The band edge of a layered potential

(a) A particle on the line has H = −d²/dx² + V (ħ²/2m = 1). V is periodic, and each period has layers of widths w = (1, 1/4, 1/4, 1) and heights h = (0, 4, 0, 16). Enclose the bottom E₀ of the spectrum.
(b) As in (a), with h = (0, 4, 8, 16).

Bounds are rounded outwards (lower ones down, upper ones up), the free gap is rounded down, and the rank-one test's sum is rounded up. Percentages come from the rounded numbers as printed.

(a) The bottom belongs to a periodic function, and H ≥ V + W′ − W² for any W. The mean of V is μ = (1 + 16)/(5/2) = 34/5, an upper bound. With W′ = μ − V, W passes the interfaces at 0, 34/5, 15/2, 46/5, 0 plus a constant, so centring it gives E₀ ≥ 34/5 − (23/5)² = −359/25 = −14.36, no better than min V.

On one period −d²/dx² ≥ Δ(1 − |1⟩⟨1|), with Δ ≤ 4π²/(Σw)², the free gap, and |1⟩ the normalized constant. By Cauchy–Schwarz, H ≥ E if E < Δ and Σw/(h + Δ − E) ≤ Σw/Δ. Here 16π²/25 > 25/4 = Δ, and E = 9/4 passes the rank-one test: 1/4 + 1/32 + 1/16 + 1/20 ≤ 0.3938 ≤ 2/5. So E₀ ≥ 9/4 = 2.25.

For an upper bound let g be periodic with mean zero and g″ = V − μ, so that ∫Vg = −∫g′². At depth t in each layer, the first-order correction is
  g = −3/10 + 19t/4 − 17t²/5: ∫g′² = 6811/1200, ∫g² = 6617/6000
  g = 21/20 − 41t/20 − 7t²/5: ∫g′² = 6961/4800, ∫g² = 118009/768000
  g = 9/20 − 11t/4 − 17t²/5: ∫g′² = 15841/4800, ∫g² = 13249/768000
  g = −9/20 − 89t/20 + 23t²/5: ∫g′² = 8491/1200, ∫g² = 8537/6000
In all ∫g′² = 8401/480, ∫g² = 207097/76800 and ∫(V − μ)g² = 20173/4000. So 1 + (1/2)g gives E₀ ≤ 34/5 + (−8401/640 + 20173/16000)/(5/2 + 207097/307200) < 3.07.

So 2.25 ≤ E₀ ≤ 3.07, a gap of 21% of the depth below V's mean (3.84). Numerically (uncertified) E₀ ≈ 2.964. On the same scale the lower bounds −14.36 and 2.25 miss it by 451% and 19%, and the upper bounds 6.80 and 3.07 by 100% and 2.8%.

(b) The mean of V is μ = (1 + 2 + 16)/(5/2) = 38/5, an upper bound. With W′ = μ − V, W passes the interfaces at 0, 38/5, 17/2, 42/5, 0 plus a constant, so centring it gives E₀ ≥ 38/5 − (17/4)² = −837/80 > −10.47, no better than min V.

Here 16π²/25 > 25/4 = Δ, and E = 11/4 passes the rank-one test: 2/7 + 1/30 + 1/46 + 2/39 ≤ 0.3921 ≤ 2/5. So E₀ ≥ 11/4 = 2.75.

At depth t in each layer, the first-order correction is
  g = −1/10 + 97t/20 − 19t²/5: ∫g′² = 7099/1200, ∫g² = 7753/6000
  g = 19/20 − 11t/4 − 9t²/5: ∫g′² = 4123/1600, ∫g² = 72361/768000
  g = 3/20 − 73t/20 + t²/5: ∫g′² = 15553/4800, ∫g² = 30481/768000
  g = −3/4 − 71t/20 + 21t²/5: ∫g′² = 2521/400, ∫g² = 8393/6000
In all ∫g′² = 8657/480, ∫g² = 216953/76800 and ∫(V − μ)g² = 19277/12000. So 1 + (1/2)g gives E₀ ≤ 38/5 + (−8657/640 + 19277/48000)/(5/2 + 216953/307200) < 3.51.

So 2.75 ≤ E₀ ≤ 3.51, a gap of 18% of the depth below V's mean (4.29). Numerically (uncertified) E₀ ≈ 3.312. On the same scale the lower bounds −10.47 and 2.75 miss it by 321% and 13%, and the upper bounds 7.60 and 3.51 by 100% and 4.6%.